When does a Dirac level dive? Critical couplings of the softened Coulomb field 1/(r + 0.02)

In the continuum in three dimensions (ħ = c = 1, unit mass), the radial Dirac equations are G′ + κG/r = (1 + E − V)F and F′ − κF/r = (1 − E + V)G. Here V = −ζf, with f = 1/(r + 0.02). For κ = −1, 1 and −2, bound the ζ at which the lowest level reaches the lower continuum, E = −1. Errors are relative to that ζ.

Bounds are rounded outwards (lower ones down, upper ones up). Errors come from the printed numbers.

At E = −1, eliminating F leaves the form ∫[(G′ + κG/r)²/(ζf) + (2 − ζf)G²] dr, which is positive until the level dives. Completing the square with any y(r) gives ζ ≥ inf L, where L = (2 + y′ − 2κy/r)/((1 + y²)f). Setting the form to zero for a trial G, with averages in G², gives ζ ≤ (1 + √(1 + PK))/P, with P = ⟨f⟩ and K = ⟨(G′/G + κ/r)²/f⟩. From a simple start, and with coefficients from convex optimization, each step adds the term that does best and can be rounded and proved in interval arithmetic, with near ties going to the shorter formula. A few of the others, picked by rank, are compared with it, using unrounded and uncertified optima. The tables give L at a few radii, the lower bound's error, and the time to round and prove it. Errors are measured from the middle of a validated node count's interval.

Take κ = −1.
1. With y = 0.9, L = (2 + 1.8/r)/(1.81f) ≥ 1.31, tightest at r ≈ 0.13.
2. Adding ln(1 + 50r) removes 93% of the error. That gain would be 94% as large with r/(0.2 + r) and 47% with r e^(−20r). With y = 0.05 + 0.37 ln(1 + 50r), y′ + 2y/r = 0.1/r + 0.74(ln(1 + 50r)/r + 25/(1 + 50r)) and L ≥ 1.528, tightest at r ≈ 0.22.
3. Adding r/(0.1 + r) removes 81% of the error. That gain would be 96% as large with r e^(−5r) and 19% with 1/(0.02 + r). With y = 0.02 + 0.55 ln(1 + 50r) − 0.581r/(0.1 + r), y′ + 2y/r = 0.04/r + 1.1(ln(1 + 50r)/r + 25/(1 + 50r)) − 5.81(3 + 20r)/(1 + 10r)² and L ≥ 1.5421, tightest at r ≈ 0.066 and 0.35.
4. Adding r/√(0.01 + r²) removes 41% of the error. That gain would be 81% as large with r/(0.25 + r²) and 19% with r/(0.05 + r). With y = 0.012 + 0.617 ln(1 + 50r) − 0.89r/(0.1 + r) + 0.062r/√(0.01 + r²), y′ + 2y/r = 0.024/r + 1.234(ln(1 + 50r)/r + 25/(1 + 50r)) − 8.9(3 + 20r)/(1 + 10r)² + 0.62(3 + 200r²)/(1 + 100r²)^(3/2) and L ≥ 1.5434, tightest at r ≈ 0.10 and 0.47.
A node count gives 1.54530 < ζ < 1.54531.
step | L(0.02) | L(0.061) | L(0.16) | L(0.39) | L(1) | error | time
1 | 2.03 | 1.41 | 1.32 | 1.50 | 2.14 | 15% | 7 ms
2 | 1.532 | 1.542 | 1.531 | 1.542 | 1.679 | 1.1% | 40 ms
3 | 1.5432 | 1.5424 | 1.5438 | 1.5423 | 1.5831 | 0.21% | 90 ms
4 | 1.5449 | 1.5443 | 1.5442 | 1.5439 | 1.5634 | 0.12% | 0.2 s
G = r e^(−6.8r) has P ≈ 5.59708 and K = ⟨6.8²/f⟩ = 11.1248, so ζ ≤ 1.600 (3.5%). G = r^(3/2) e^(−9.2r^(1/3)) has P ≈ 4.98085 and K = ⟨(0.5/r − 46/(15r^(2/3)))²/f⟩ ≈ 8.83773, so ζ ≤ 1.5479 (0.17%).

Take κ = 1.
1. With y = −0.9, L = (2 + 1.8/r)/(1.81f) ≥ 1.31, tightest at r ≈ 0.13.
2. Adding 1/√r removes 84% of the error. That gain would be 97% as large with ln(1 + 100r). With y = 0.3 − 0.42/√r, y′ − 2y/r = −0.6/r + 1.05/r^(3/2) and L ≥ 1.668, tightest at r ≈ 0.031 and 0.25.
3. Adding √r removes 71% of the error. That gain would be 93% as large with r e^(−5r). With y = −0.24 − 0.31/√r + 0.855√r, y′ − 2y/r = 0.48/r + 0.775/r^(3/2) − 1.2825/√r and L ≥ 1.715, tightest at r ≈ 0.068 and 0.34.
A node count gives 1.73456 < ζ < 1.73457.
step | L(0.01) | L(0.048) | L(0.12) | L(0.3) | L(0.9) | error | time
1 | 3.02 | 1.48 | 1.31 | 1.41 | 2.03 | 24% | 8 ms
2 | 1.836 | 1.681 | 1.701 | 1.679 | 2.311 | 3.8% | 70 ms
3 | 2.102 | 1.721 | 1.721 | 1.716 | 1.814 | 1.1% | 0.1 s
G = r² e^(−10r) has P ≈ 4.43569 and K = ⟨(3/r − 10)²/f⟩ = 12, so ζ ≤ 1.89 (9.0%). G = r^(5/2) e^(−13r^(1/3)) has P ≈ 3.76620 and K = ⟨(3.5/r − 13/(3r^(2/3)))²/f⟩ = 50726533/6426000 ≈ 7.89395, so ζ ≤ 1.7375 (0.17%).

Take κ = −2.
1. With y = 0.9, L = (2 + 3.6/r)/(1.81f) ≥ 2.43, tightest at r ≈ 0.19.
2. Adding ln(1 + 50r) removes 94% of the error. That gain would be 95% as large with r/(0.2 + r). With y = 0.08 + 0.335 ln(1 + 50r), y′ + 4y/r = 0.32/r + 1.34 ln(1 + 50r)/r + 16.75/(1 + 50r) and L ≥ 2.616, tightest at r ≈ 0.27.
3. Adding √r removes 70% of the error. That gain would be 99.6% as large with r e^(−5r). With y = 0.11 + 0.25 ln(1 + 50r) + 0.4046√r, y′ + 4y/r = 0.44/r + ln(1 + 50r)/r + 12.5/(1 + 50r) + 1.8207/√r and L ≥ 2.6242, tightest at r ≈ 0.089 and 0.36.
A node count gives 2.62774 < ζ < 2.62775.
step | L(0.04) | L(0.1) | L(0.21) | L(0.44) | L(1) | error | time
1 | 3.05 | 2.52 | 2.43 | 2.59 | 3.16 | 7.5% | 10 ms
2 | 2.618 | 2.625 | 2.618 | 2.626 | 2.736 | 0.45% | 40 ms
3 | 2.6498 | 2.6244 | 2.6255 | 2.6249 | 2.6541 | 0.13% | 80 ms
G = r² e^(−9.9r) has P ≈ 4.39612 and K = ⟨9.9²/f⟩ = 26.7102, so ζ ≤ 2.703 (2.9%). G = r³ e^(−16r^(1/3)) has P ≈ 4.17704 and K = ⟨(1/r − 16/(3r^(2/3)))²/f⟩ ≈ 23.6099, so ζ ≤ 2.6289 (0.044%).

The local and trial bounds alone prove that κ = −1 dives before κ = 1, and prove that κ = 1 dives before κ = −2. With ζ = Z/137, they put the critical charge for κ = −1 between 211.4 and 212.1.